Ground state of 6 particles with the Coulomb repulsion 1/r on a ring torus

6 identical classical particles lie on the torus (ρ − 1.5)² + z² = 1 (ρ is the distance from the z axis). Each of the 15 pairs adds v = 1/r, with r the straight-line distance. Enclose the lowest energy E₀ over all configurations.

Bounds are rounded outwards (lower ones down, upper ones up). Gaps come from the printed bounds.

The tangent in r² at r = 3.87 gives v ≥ 0.38759 − 0.0086266r² (rounded outwards). All points lie in a ball of squared radius 6.25, so Σ_pairs r² ≤ 225, and E₀ ≥ 3.872. A regular 6-gon at ρ = 2.5 has the distances 2.5, 4.33, 5. Unrounded, they give v = 0.4000000, 0.2309401, 0.2000000, so E₀ ≤ 4.38565.

The best of 600 numerical descents (point group D6h), with its particles grouped by place on the meridian, and with distances and energies from the unrounded positions:
particles | ρ | z | azimuths φ (°) | nearest r | Σv within
6 | 2.5 | 0 | 0 60 120 180 240 300 | 2.5 | 4.385641
The total, verified and rounded up, gives E₀ ≤ 4.38565.

Let K(x, x′) = Σ_m K_m(s, s′) cos m(φ − φ′), s being the place on the meridian. If each K_m is a positive semidefinite form in a few functions of s, then Σ_ij K, with i = j included, is a sum of squares. Subtracting it and sharing the one-body terms among the pairs gives E₀ ≥ 15 min [v − 2K(x, x′) + W(x) + W(x′)] with W = −K(x, x)/5. With functions adapted to the trial configuration above, a semidefinite program picks K at sampled positions, and the minimum is then bounded rigorously on small cells that cover all positions. Its dual, the relaxed optimum, is a pair distribution that no configuration need have. The table gives its (uncertified) particle count and mean z. Gaps are relative to 6a|v′(a)| = 2.40, with a = 2.50 the median nearest distance.
functions for m = 0, 1, … | relaxed optimum | lower bound | gap | seconds
3 1 | 6 at ≈0 | 3.872 | 21% | 4.1
4 2 1 | 6 at −0.01 | 4.214 | 7.2% | 4.3
5 3 2 1 1 | 6 at ≈0 | 4.38550 | 0.0063% | 4.8

A harmonic costs nothing on a thin ring where its own sum vanishes. On the trial's largest row, the unrounded angles give Σ_ij cos m(φ − φ′) = 0 for m = 1 to 4. Most of the best kernel's gap of 0.00015 is lost in passing from sampled positions to whole cells.

In all, 4.38550 ≤ E₀ ≤ 4.38565, a gap of 0.0063% against the tangent's 21%.